CO¹³⁺ at a bond length of 0.8: a moment bootstrap for the energy, and which identities to add

An electron moves around two fixed nuclei on the z axis: A, of charge 8, at z = −0.4, and B, of charge 6, at z = 0.4. Its distances are a from A and b from B. E is the ground-state energy. In atomic units, without the constant Coulomb energy between A and B,
  H = −∇²/2 + V, with V = −8/a − 6/b.
A large variational calculation gives E ≈ −39.5650 (computed), and the continuum starts at 0. The task is to prove a lower bound without a basis set.

Use the prolate spheroidal coordinates λ = 5(a + b)/4 and μ = 5(a − b)/4, and let p = λ² − μ², so that λ ≥ 1, −1 ≤ μ ≤ 1 and V = 5μ/p − 35λ/p. The lowest state is unique and has no nodes, so it is a function of λ and μ. With Δ = ∇²,
  |∇λ|² = 25(λ² − 1)/(4p), |∇μ|² = 25(1 − μ²)/(4p), ∇λ·∇μ = 0, Δλ = 25λ/(2p), Δμ = −25μ/(2p).

Let ψ be the lowest state, ⟨X⟩ the mean of X with weight |ψ|², and g = ∇ ln ψ. For any function f, ⟨f(H − E)⟩ = 0, which after integrating by parts reads
  ⟨f|g|²/2 + f(V − E) − Δf/4⟩ = 0.
For any vector field Y, integrating by parts gives
  ⟨Y·g + div Y/2⟩ = 0,
where div(h∇v) = ∇h·∇v + hΔv. Here Y and ∇f must stay bounded near the charges, have no jumps, and grow at most like a power, so that no boundary term is left. The bootstrap keeps a few of these identities, forgets that they come from a wave function, and allows any probability distribution of the configuration and of g that satisfies them. The bound is the lowest energy of any allowed distribution. An identity that this distribution already satisfies can't improve it alone. One that it violates may not either, if other distributions tie with it. To prove a bound, add the identities with multipliers, so that f and Y become sums. Completing the square in g gives
  ⟨f(V − E) − Δf/4 + div Y/2 − |Y|²/(2f)⟩ ≤ 0, provided that f ≥ 0.
So if the function in these brackets is nowhere negative with E₀ in place of E, then (E − E₀)⟨f⟩ ≥ 0, and E ≥ E₀. “Proved” means that this was verified rigorously for all configurations by Bernstein subdivision. Proved bounds are rounded down, and the gaps and their percentages come from the bounds and E as printed. Limits are for ε → 0⁺, and a vanishing probability can still add to a mean that is large there. The distributions are rounded, so they meet even the kept identities only to within about 3% of their terms.

Each round scans a list of 28 simple identities for single additions, taking each f with its matching Y. It also looks for groups, by adding all the identities up to some degree and, if they gain, dropping the least useful in turn. It sets aside additions that gain too little, are numerically doubtful, or would bring more than 6 new identities or 17 in all. Of the rest it keeps the one with the largest estimate of ln(old gap/new gap)/(n + 1), even if another has a better bound. Here n is the number of identities added, and the gap is to the computed E. Any other additions shown are picked afterwards, and only if their bounds are worse and don't nearly tie. The tests on the distributions also come afterwards, and play no part in the choice.

Start with (1) and (2):
  (1) f = 1: ⟨|g|²⟩/2 + 5⟨μ/p⟩ − 35⟨λ/p⟩ − E = 0.
  (2) Y = ∇λ: ⟨∇λ·g⟩ + 25⟨λ/p⟩/4 = 0.
With f = 1 and Y = 6.4∇λ, E ≥ −128 is proved, which leaves a gap of 88 to the computed E.
The allowed distribution with the lowest energy is about this one (computed), which no wave function has:
  probability 1 at λ = 1/ε + 1, μ = 0 (far away, in the midplane), with g = −6.4∇λ
  probability 13ε at λ = 1, μ = ε − 1 (at A), with g = −6.4∇λ

Round 1. Some of the candidate identities, tested on this distribution with E = −128:
  (3) f = λμ: ⟨λμ|g|²⟩/2 + 5⟨λμ²/p⟩ − 35⟨λ²μ/p⟩ − E⟨λμ⟩ = 0.
    Here the left side is 0 + 33 + 228 + 0 ≈ 261.
  (4) Y = λμ∇λ: ⟨λμ∇λ·g⟩ + 75⟨λ²μ/p⟩/8 − 25⟨μ/p⟩/8 = 0.
    Here the left side is 0 − 60.9 + 20.3 ≈ −40.6.
  (5) f = λ²: ⟨λ²|g|²⟩/2 + 25⟨1/p⟩/8 − 75⟨λ²/p⟩/8 − 35⟨λ³/p⟩ + 5⟨λ²μ/p⟩ − E⟨λ²⟩ = 0.
    Here the left side tends to +∞.
  (6) Y = λ²∇λ: ⟨λ²∇λ·g⟩ + 25⟨λ³/p⟩/2 − 25⟨λ/p⟩/4 = 0.
    Here the left side tends to −∞.
  (7) f = λ: ⟨λ|g|²⟩/2 − 25⟨λ/p⟩/8 − 35⟨λ²/p⟩ + 5⟨λμ/p⟩ − E⟨λ⟩ = 0.
    Here the left side tends to +∞.
  (8) Y = λ∇λ: ⟨λ∇λ·g⟩ + 75⟨λ²/p⟩/8 − 25⟨1/p⟩/8 = 0.
    Here the left side tends to −∞.
  (9) Y = μ∇μ: ⟨μ∇μ·g⟩ + 25⟨1/p⟩/8 − 75⟨μ²/p⟩/8 = 0.
    Here the left side is 0 + 20.3 − 60.9 ≈ −40.6.
  (10) Y = λ∇μ: ⟨λ∇μ·g⟩ − 25⟨λμ/p⟩/4 = 0.
    Here the left side is 0 + 40.6 ≈ 40.6.
Adding identities to those kept so far would give (computed):
  (3) and (4): no gain (meaning under about 1% of what is left to gain)
  (5) and (6): E ≥ −126
  (7) and (8): E ≥ −126
  (9): E ≥ −44
  (10): E ≥ −100
Keep (9). With f = 1 and Y = 3.5∇λ − 3.3μ∇μ, E ≥ −44.2 is proved, which leaves a gap of 4.6.
The allowed distribution with the lowest energy is about this one (computed), which no wave function has:
  probability 1 at λ = 1.153, μ = −0.86 (0.12 from A), with g = −3.5∇λ − 2.84∇μ

Round 2. Some of the candidate identities, tested on this distribution with E = −44.2:
  (11) Y = μ²∇λ: ⟨μ²∇λ·g⟩ + 25⟨λμ²/p⟩/4 = 0.
    Here the left side is −9.04 + 9.04 ≈ 0.00.
  (12) f = μ²: ⟨μ²|g|²⟩/2 − 25⟨1/p⟩/8 + 75⟨μ²/p⟩/8 − 35⟨λμ²/p⟩ + 5⟨μ³/p⟩ − E⟨μ²⟩ = 0.
    Here the left side is 24.0 − 5.3 + 11.8 − 50.6 − 5.4 + 32.7 ≈ 7.2.
  (13) f = μ: ⟨μ|g|²⟩/2 + 25⟨μ/p⟩/8 − 35⟨λμ/p⟩ + 5⟨μ²/p⟩ − E⟨μ⟩ = 0.
    Here the left side is −28.0 − 4.6 + 58.8 + 6.3 − 38.0 ≈ −5.5.
  (14) Y = μ∇λ: ⟨μ∇λ·g⟩ + 25⟨λμ/p⟩/4 = 0.
    Here the left side is 10.5 − 10.5 ≈ 0.0.
  (7) as above.
    Here the left side is 37.5 − 6.1 − 78.9 − 8.4 + 51.0 ≈ −4.9.
  (8) as above.
    Here the left side is −14.1 + 21.1 − 5.3 ≈ 1.7.
  (15) Y = ∇μ: ⟨∇μ·g⟩ − 25⟨μ/p⟩/4 = 0.
    Here the left side is −7.84 + 9.11 ≈ 1.27.
Adding identities to those kept so far would give (computed):
  (11) and (12): E ≥ −41.1
  (13) and (14): E ≥ −43.1
  (7) and (8): E ≥ −44.0
  (15): E ≥ −42.7
Keep (11) and (12). Leaving one of them out would give, for example (computed):
  (11) alone: no gain
  (12) alone: E ≥ −43.6
With f = 1 + 0.84μ² and Y = (3.37 + 2.8μ²)∇λ − 4.82μ∇μ, E ≥ −41.12 is proved, which leaves a gap of 1.6.
The allowed distribution with the lowest energy is about this one (computed), which no wave function has:
  probability 0.81 at λ = 1.16, μ = −0.72 (0.18 from A), with g = −3.36∇λ − 2.42∇μ
  probability 0.19 at λ = 1.16, μ = −1 (on the axis, 0.064 from A), with g = −3.35∇λ − 2.62∇μ

Round 3. Some of the candidate identities, tested on this distribution with E = −41.12:
  (14) as above.
    Here the left side is 9.09 − 9.10 ≈ −0.01.
  (3) as above.
    Here the left side is −24.9 + 6.1 + 59.1 − 36.9 ≈ 3.4.
  (4) as above.
    Here the left side is 10.6 − 15.8 + 3.9 ≈ −1.3.
  (13) as above.
    Here the left side is −21.5 − 3.9 + 50.9 + 5.3 − 31.8 ≈ −1.0.
  (15) as above.
    Here the left side is −7.13 + 7.84 ≈ 0.71.
  (10) as above.
    Here the left side is −8.27 + 9.10 ≈ 0.83.
Adding identities to those kept so far would give (computed):
  (14): no gain
  (3) and (4): no gain
  (15): E ≥ −40.52
  (10), (13) and (14): E ≥ −40.12
Keep (10), (13) and (14). Leaving one of them out would give, for example (computed):
  (13) and (14) alone: E ≥ −40.96
  (10) and (13) alone: E ≥ −40.58
With f = 1 − 0.563μ + 0.22μ² and Y = (2.7 − 2μ + 1.4μ²)∇λ + (1.56λ − 3.271μ)∇μ, E ≥ −40.14 is proved, which leaves a gap of 0.58.
The allowed distribution with the lowest energy is about this one (computed), which no wave function has:
  probability 0.763 at λ = 1.176, μ = −0.72 (0.18 from A), with g = −3.2∇λ − 2.76∇μ
  probability 0.19 at λ = 1.148, μ = −1 (on the axis, 0.059 from A), with g = −3.42∇λ − 2.84∇μ
  probability 0.024 at λ = 1, μ = 0.8 (between A and B, 0.080 from B), with g = −2.89∇λ + 1.53∇μ
  probability 0.023 at λ = 1.7, μ = 1 (on the axis, 0.28 from B), with g = −3.2∇λ + 0.94∇μ

Round 4. Some of the candidate identities, tested on this distribution with E = −40.14:
  (7) as above.
    Here the left side is 34.0 − 5.7 − 73.8 − 6.8 + 47.3 ≈ −5.0.
  (8) as above.
    Here the left side is −13.4 + 19.8 − 4.9 ≈ 1.5.
  (15) as above.
    Here the left side is −7.10 + 7.30 ≈ 0.20.
  (5) as above.
    Here the left side is 40.4 + 4.9 − 19.8 − 86.3 − 7.9 + 56.0 ≈ −12.7.
Adding identities to those kept so far would give (computed):
  (7) and (8): E ≥ −39.98
  (5), (8) and (15): E ≥ −39.85
  (15): E ≥ −40.05
Keep (5), (8) and (15). Leaving one of them out would give, for example (computed):
  (5) and (8) alone: E ≥ −39.99
  (5) and (15) alone: E ≥ −40.05
With f = 1 − 0.594μ + 0.03λ² + 0.205μ² and Y = (2.885 + 0.47λ − 2μ + 0.68μ²)∇λ + (1.6 + 0.3λ − 3.3μ)∇μ, E ≥ −39.86 is proved, which leaves a gap of 0.30.
The allowed distribution with the lowest energy is about this one (computed), which no wave function has:
  probability 0.447 at λ = 1.386, μ = −0.72 (0.27 from A), with g = −3.35∇λ − 2.76∇μ
  probability 0.32 at λ = 1.031, μ = −0.72 (0.12 from A), with g = −3.3∇λ − 2.74∇μ
  probability 0.16 at λ = 1.14, μ = −1 (on the axis, 0.056 from A), with g = −3.32∇λ − 2.85∇μ
  probability 0.027 at λ = 2.1, μ = 0.951 (0.46 from B), with g = −3.43∇λ + 1.21∇μ
  probability 0.024 at λ = 1.25, μ = −1 (on the axis, 0.10 from A), with g = −3.33∇λ − 2.86∇μ
  probability 0.022 at λ = 1, μ = 0.85 (between A and B, 0.060 from B), with g = −3.19∇λ + 1.34∇μ

Round 5. Some of the candidate identities, tested on this distribution with E = −39.86:
  (16) Y = μ³∇λ: ⟨μ³∇λ·g⟩ + 25⟨λμ³/p⟩/4 = 0.
    Here the left side is 5.91 − 6.19 ≈ −0.28.
  (17) Y = μ²∇μ: ⟨μ²∇μ·g⟩ + 25⟨μ/p⟩/4 − 25⟨μ³/p⟩/2 = 0.
    Here the left side is −3.7 − 7.2 + 10.7 ≈ −0.2.
  (18) f = μ³: ⟨μ³|g|²⟩/2 − 75⟨μ/p⟩/8 + 75⟨μ³/p⟩/4 − 35⟨λμ³/p⟩ + 5⟨μ⁴/p⟩ − E⟨μ³⟩ = 0.
    Here the left side is −13.6 + 10.8 − 16.1 + 34.7 + 4.3 − 17.3 ≈ 2.8.
  (19) Y = λμ∇μ: ⟨λμ∇μ·g⟩ + 25⟨λ/p⟩/8 − 75⟨λμ²/p⟩/8 = 0.
    Here the left side is 6.4 + 5.6 − 12.0 ≈ 0.0.
Adding identities to those kept so far would give (computed):
  (17): E ≥ −39.815
  (16) and (18): E ≥ −39.708
  (19): no gain
Keep (16) and (18). Leaving one of them out would give, for example (computed):
  (16) alone: no gain
  (18) alone: E ≥ −39.788
With f = 1 − 0.685μ + 0.03λ² + 0.294μ² + 0.14μ³ and Y = (2.8397 + 0.48λ − 2.3μ + 0.993μ² + 0.45μ³)∇λ + (1.7 + 0.38λ − 3.327μ)∇μ, E ≥ −39.713 is proved, which leaves a gap of 0.15.
The allowed distribution with the lowest energy is left out, because once rounded it would make an addition that gains look useless.

Round 6. Adding identities to those kept so far would give (computed):
  (17): E ≥ −39.620
  (19): no gain
  (4): E ≥ −39.700
Keep (17). With f = 1 − 0.3388μ + 0.02λ² − 0.0066μ² + 0.15μ³ and Y = (3.03625 + 0.33λ − 1.13μ − 0.065μ² + 0.5μ³)∇λ + (2.17 + 0.07λ − 2.8076μ − 1.2μ²)∇μ, E ≥ −39.622 is proved, which leaves a gap of 0.057.
One more round was tried, but did not end in a better proved bound.

With 14 identities, the gap is 0.064% of the first one, and 0.14% of the binding energy.